Ground-state bootstrap of a circuit of four Josephson junctions on three islands

Superconducting islands 1, 2 and 3 and the ground, 0, are joined by the junctions 1–0, 2–0 (two pairs at a time), 2–3 (area 0.75, flux phase π/2) and 3–0. A junction of the default area, 1, has capacitance C and Josephson energy 6, in units of e²/2C. A further capacitance 0.5C joins 1–2. H = 4nᵀc⁻¹n + V, where c is the capacitance matrix in units of C, nⱼ = −i ∂/∂φⱼ counts Cooper pairs, with no cut-off, and
  V = −6 cos φ₁ − 6 cos φ₃ − 6 cos 2φ₂ + 4.5 sin(φ₂ − φ₃).
Bound the ground energy E₀ on both sides.

Bounds are rounded outwards (lower ones down, upper ones up). Gaps and growth factors come from the printed numbers.

Here c = [1.5, −0.5, 0; −0.5, 2.25, −0.75; 0, −0.75, 1.75], so the charging energy is (108n₁² + 56n₁n₂ + 24n₁n₃ + 84n₂² + 72n₂n₃ + 100n₃²)/37. The ground state is invariant under (φ₁, φ₂, φ₃) → (−φ₁, −φ₂ + π, −φ₃). For an angle θ, write i[H, θ] = 2κm with [θ, m] = i, and V′ = i[m, V]. The stationarity of m sin tθ is the recursion 2κt⟨m cos tθ m⟩ = ⟨V′ sin tθ⟩ − ½κt³⟨cos tθ⟩. For instance, at t = 1:
  θ = φ₁: κ = 108/37, m = (27n₁ + 7n₂ + 3n₃)/27, V′ = (54 sin φ₁ + 6 sin φ₃ + 28 sin 2φ₂ + 6 cos(φ₂ − φ₃))/9
    ⟨m cos θ m⟩ = (999 − 486⟨cos φ₁⟩ − 999⟨cos 2φ₁⟩ − 111⟨cos(φ₁ + φ₃)⟩ + 111⟨cos(φ₁ − φ₃)⟩ − 518⟨cos(φ₁ + 2φ₂)⟩ + 111⟨sin(φ₁ + φ₂ − φ₃)⟩ + 111⟨sin(φ₁ − φ₂ + φ₃)⟩ + 518⟨cos(φ₁ − 2φ₂)⟩)/1944
  θ = 2φ₂: κ = 336/37, m = (7n₁ + 21n₂ + 9n₃)/42, V′ = (7 sin φ₁ + 9 sin φ₃ + 42 sin 2φ₂ + 9 cos(φ₂ − φ₃))/7
    ⟨m cos θ m⟩ = (1554 − 2352⟨cos 2φ₂⟩ + 333⟨sin(φ₂ + φ₃)⟩ − 259⟨cos(φ₁ + 2φ₂)⟩ + 259⟨cos(φ₁ − 2φ₂)⟩ − 333⟨cos(2φ₂ + φ₃)⟩ + 333⟨cos(2φ₂ − φ₃)⟩ − 1554⟨cos 4φ₂⟩ + 333⟨sin(3φ₂ − φ₃)⟩)/9408

For a real periodic F, H is the local energy ε = (H exp F)/exp F plus a positive form in the operators ∂ⱼ − ∂ⱼF. Take
  F = 0.7 cos φ₁ + 0.6 cos φ₃ + 0.4 cos 2φ₂ − 0.4 sin(φ₂ − φ₃)
  ∂₁F = −0.7 sin φ₁
  ∂₂F = −0.8 sin 2φ₂ − 0.4 cos(φ₂ − φ₃)
  ∂₃F = −0.6 sin φ₃ + 0.4 cos(φ₂ − φ₃)
  ε = (−4015 − 7320 cos φ₁ + 768 sin φ₂ − 8100 cos φ₃ + 1323 cos 2φ₁ + 252 cos(φ₁ + φ₃) − 252 cos(φ₁ − φ₃) − 4380 cos 2φ₂ − 768 sin(φ₂ + φ₃) + 6085 sin(φ₂ − φ₃) + 900 cos 2φ₃ + 784 cos(φ₁ + 2φ₂) − 224 sin(φ₁ + φ₂ − φ₃) − 224 sin(φ₁ − φ₂ + φ₃) − 784 cos(φ₁ − 2φ₂) + 864 cos(2φ₂ + φ₃) − 864 cos(2φ₂ − φ₃) − 768 sin(φ₂ − 2φ₃) + 1344 cos 4φ₂ − 768 sin(3φ₂ − φ₃) − 448 cos(2φ₂ − 2φ₃))/1850
A sum of squares proves ε ≥ −12.5, so E₀ ≥ −12.5.

At level L, an operator O combines products of up to L of V's exponentials, and of up to L − 1 with one nⱼ. Every state has ⟨O†O⟩ ≥ 0, and the ground state is stationary and has ⟨O†[H, O]⟩ ≥ 0 too. The least and greatest ⟨H⟩ that they allow bound E₀, by exactly checked semidefinite duals. The gap is from the lower bound to the best trial energy, relative to the energy gained from V, −E₀ ≈ 9.83.

L | operators | lower, from ⟨O†O⟩ alone | lower | upper | gap | seconds
1 | 12 | −13.09 | −12.72 | none | 0.29 | 0.1
2 | 68 | −9.95 | −9.871 | −6.91 | 0.0038 | 13

Trial states give E₀ ≤ −9.16 (a product state) and E₀ ≤ −9.834 (all |nⱼ| ≤ 9). With constraints left out at level 2:

restriction | lower | distance from the best trial energy grows by
no new operator uses φ₁ | −10.12 | ×7.7
no new operator uses φ₂ − φ₃ | −10.01 | ×4.8
no new operator uses φ₃ | −10.04 | ×5.6

The constraints bound other means too. The last two columns are uncertified.

mean of | certified at level 2, with ⟨H⟩ ≤ the trial energy | an optimum of ⟨O†O⟩ ≥ 0 at level 1 | product state
cos φ₁ | [0.734, 0.761] | 0.76 | 0.75
cos 2φ₂ | [0.410, 0.501] | 0.62 | 0.52
sin(φ₂ − φ₃) | [−0.572, −0.528] | −0.79 | −0.43
cos φ₃ | [0.666, 0.693] | 0.81 | 0.69

Second-order perturbation theory gives −18.15, which is provably too low. The harmonic approximation min V + ½Σω, with min V ≈ −19.753 and ω ≈ 5.55, 6.04, 10.84, gives −8.538, which is provably too high.